Local energies for the transverse-field Ising model on a tree of six sites

The bonds ⟨ij⟩ are 1–2, 2–3, 2–4, 4–5, 4–6. With Pauli matrices, H = Σ J ZᵢZⱼ − Σ h Xᵢ. Enclose the lowest eigenvalue E₀ for
  (a) J = −2 on 2–4 and 1 elsewhere; h = 1 on sites 2, 4 and 2 elsewhere
  (b) J = −1; h = 4

Bounds are rounded outwards (lower ones down, upper ones up). Percentages come from the rounded numbers as printed.

(a) No off-diagonal element is positive, so by Perron–Frobenius some ground state is nonnegative and has every symmetry. Up to the site permutations (1 5 3 6)(2 4) and (1 3), and flipping all spins, the amplitudes (with their weights) are ψ₁ on ↑↑↑↑↑↑ (2), ψ₂ on ↓↑↑↑↑↑ (8), ψ₃ on ↑↓↑↑↑↑ (4), ψ₄ on ↓↓↑↑↑↑ (8), ψ₅ on ↓↑↓↑↑↑ (4), ψ₆ on ↓↑↑↓↑↑ (8), ψ₇ on ↓↑↑↑↓↑ (8), ψ₈ on ↑↓↑↓↑↑ (2), ψ₉ on ↓↓↓↑↑↑ (2), ψ₁₀ on ↓↓↑↓↑↑ (8), ψ₁₁ on ↓↓↑↑↓↑ (8), ψ₁₂ on ↓↑↓↓↑↑ (2). The weight w counts the configurations that share an amplitude. H is symmetric for the squared norm Σ wψ², and ⟨H⟩ = Σ wψ(Hψ)/Σ wψ². On the amplitudes, H acts as
  (Hψ)₁ = 2ψ₁ − 8ψ₂ − 2ψ₃
  (Hψ)₂ = −2ψ₁ − ψ₄ − 2ψ₅ − ψ₆ − 4ψ₇
  (Hψ)₃ = −ψ₁ + 2ψ₃ − 4ψ₄ − 4ψ₆ − ψ₈
  (Hψ)₄ = −ψ₂ − 2ψ₃ + 4ψ₄ − 2ψ₉ − ψ₁₀ − 4ψ₁₁
  (Hψ)₅ = −4ψ₂ − 2ψ₅ − ψ₉ − 4ψ₁₀ − ψ₁₂
  (Hψ)₆ = −ψ₂ − 2ψ₃ − ψ₁₀ − 4ψ₁₁ − 2ψ₁₂
  (Hψ)₇ = −4ψ₂ − 2ψ₇ − 4ψ₁₀ − 2ψ₁₁
  (Hψ)₈ = −2ψ₃ − 6ψ₈ − 8ψ₁₀
  (Hψ)₉ = −8ψ₄ − 2ψ₅ + 6ψ₉
  (Hψ)₁₀ = −ψ₄ − 2ψ₅ − ψ₆ − 4ψ₇ − 2ψ₈ − 4ψ₁₀
  (Hψ)₁₁ = −4ψ₄ − 4ψ₆ − 2ψ₇ + 2ψ₁₁
  (Hψ)₁₂ = −2ψ₅ − 8ψ₆ − 2ψ₁₂
The row sums are −8, −10, −8, −6, −12, −10, −12, −16, −4, −14, −8, −12, so E₀ ≥ −16 (Gershgorin).

For any positive ψ, the lowest level is a weighted average of the entry-by-entry ratios Hψ/ψ, as the overlap of ψ with that nonnegative ground state shows. So the least ratio is a lower bound (Barta), while ⟨H⟩ is an upper bound. ψ = (2, 2, 2, 2, 3, 2, 3, 6, 2, 4, 2, 2) gives Hψ = (−16, −26, −20, −14, −34, −22, −34, −72, −10, −50, −18, −26), with ratios of about −8, −13, −10, −7, −11.33, −11, −11.33, −12, −5, −12.5, −9, −13. The least gives E₀ ≥ −13, and ⟨H⟩ = (−64 − 416 − 160 − 224 − 408 − 352 − 816 − 864 − 40 − 1600 − 288 − 104)/(8 + 32 + 16 + 32 + 36 + 32 + 72 + 72 + 8 + 128 + 32 + 8) = −1334/119 ≤ −11.2100.

ψ = (5, 7, 5, 4, 9, 5, 9, 20, 3, 13, 4, 6) gives Hψ = (−56, −73, −51, −36, −107, −58, −106, −234, −32, −155, −46, −70), with ratios of about −11.2, −10.43, −10.2, −9, −11.89, −11.6, −11.78, −11.7, −10.67, −11.92, −11.5, −11.67. The least gives E₀ ≥ −155/13 ≥ −11.9231, and ⟨H⟩ = (−560 − 4088 − 1020 − 1152 − 3852 − 2320 − 7632 − 9360 − 192 − 16120 − 1472 − 840)/(50 + 392 + 100 + 128 + 324 + 200 + 648 + 800 + 18 + 1352 + 128 + 72) ≤ −11.5403.

Hence −11.9231 ≤ E₀ ≤ −11.5403, a gap of 6.9% of the trial energy's depth below the best unsymmetrized configuration (at −6). Numerically (uncertified) E₀ ≈ −11.5889, so the lower bound has 87% of the slack.

(b) Now
  (Hψ)₁ = −5ψ₁ − 16ψ₂ − 8ψ₃
  (Hψ)₂ = −4ψ₁ − 3ψ₂ − 4ψ₄ − 4ψ₅ − 4ψ₆ − 8ψ₇
  (Hψ)₃ = −4ψ₁ + ψ₃ − 8ψ₄ − 8ψ₆ − 4ψ₈
  (Hψ)₄ = −4ψ₂ − 4ψ₃ − ψ₄ − 4ψ₉ − 4ψ₁₀ − 8ψ₁₁
  (Hψ)₅ = −8ψ₂ − ψ₅ − 4ψ₉ − 8ψ₁₀ − 4ψ₁₂
  (Hψ)₆ = −4ψ₂ − 4ψ₃ + 3ψ₆ − 4ψ₁₀ − 8ψ₁₁ − 4ψ₁₂
  (Hψ)₇ = −8ψ₂ − ψ₇ − 8ψ₁₀ − 8ψ₁₁
  (Hψ)₈ = −8ψ₃ + 3ψ₈ − 16ψ₁₀
  (Hψ)₉ = −16ψ₄ − 8ψ₅ − 3ψ₉
  (Hψ)₁₀ = −4ψ₄ − 4ψ₅ − 4ψ₆ − 8ψ₇ − 4ψ₈ + ψ₁₀
  (Hψ)₁₁ = −8ψ₄ − 8ψ₆ − 8ψ₇ + ψ₁₁
  (Hψ)₁₂ = −8ψ₅ − 16ψ₆ + 5ψ₁₂
The row sums are −29, −27, −23, −25, −25, −21, −25, −21, −27, −23, −23, −19, so E₀ ≥ −29.

ψ = (20, 17, 14, 15, 15, 12, 15, 12, 17, 13, 13, 11) gives Hψ = (−484, −419, −330, −363, −367, −288, −359, −284, −411, −323, −323, −257), with ratios of about −24.2, −24.65, −23.57, −24.2, −24.47, −24, −23.93, −23.67, −24.18, −24.85, −24.85, −23.36. The least gives E₀ ≥ −323/13 ≥ −24.8462, and ⟨H⟩ = (−19360 − 56984 − 18480 − 43560 − 22020 − 27648 − 43080 − 6816 − 13974 − 33592 − 33592 − 5654)/(800 + 2312 + 784 + 1800 + 900 + 1152 + 1800 + 288 + 578 + 1352 + 1352 + 242) = −8119/334 ≤ −24.3083.

ψ = (78, 68, 53, 59, 60, 47, 59, 46, 67, 52, 52, 42) gives Hψ = (−1902, −1652, −1291, −1435, −1456, −1135, −1435, −1118, −1625, −1268, −1268, −1022), with ratios of about −24.38, −24.29, −24.36, −24.32, −24.27, −24.15, −24.32, −24.30, −24.25, −24.38, −24.38, −24.33. The least gives E₀ ≥ −317/13 ≥ −24.3847, and ⟨H⟩ = (−296712 − 898688 − 273692 − 677320 − 349440 − 426760 − 677320 − 102856 − 217750 − 527488 − 527488 − 85848)/(12168 + 36992 + 11236 + 27848 + 14400 + 17672 + 27848 + 4232 + 8978 + 21632 + 21632 + 3528) ≤ −24.3140.

Hence −24.3847 ≤ E₀ ≤ −24.3140, a gap of 0.37% of the trial energy's depth below the best unsymmetrized configuration (at −5). Numerically E₀ ≈ −24.3142, so the lower bound has over 99% of the slack.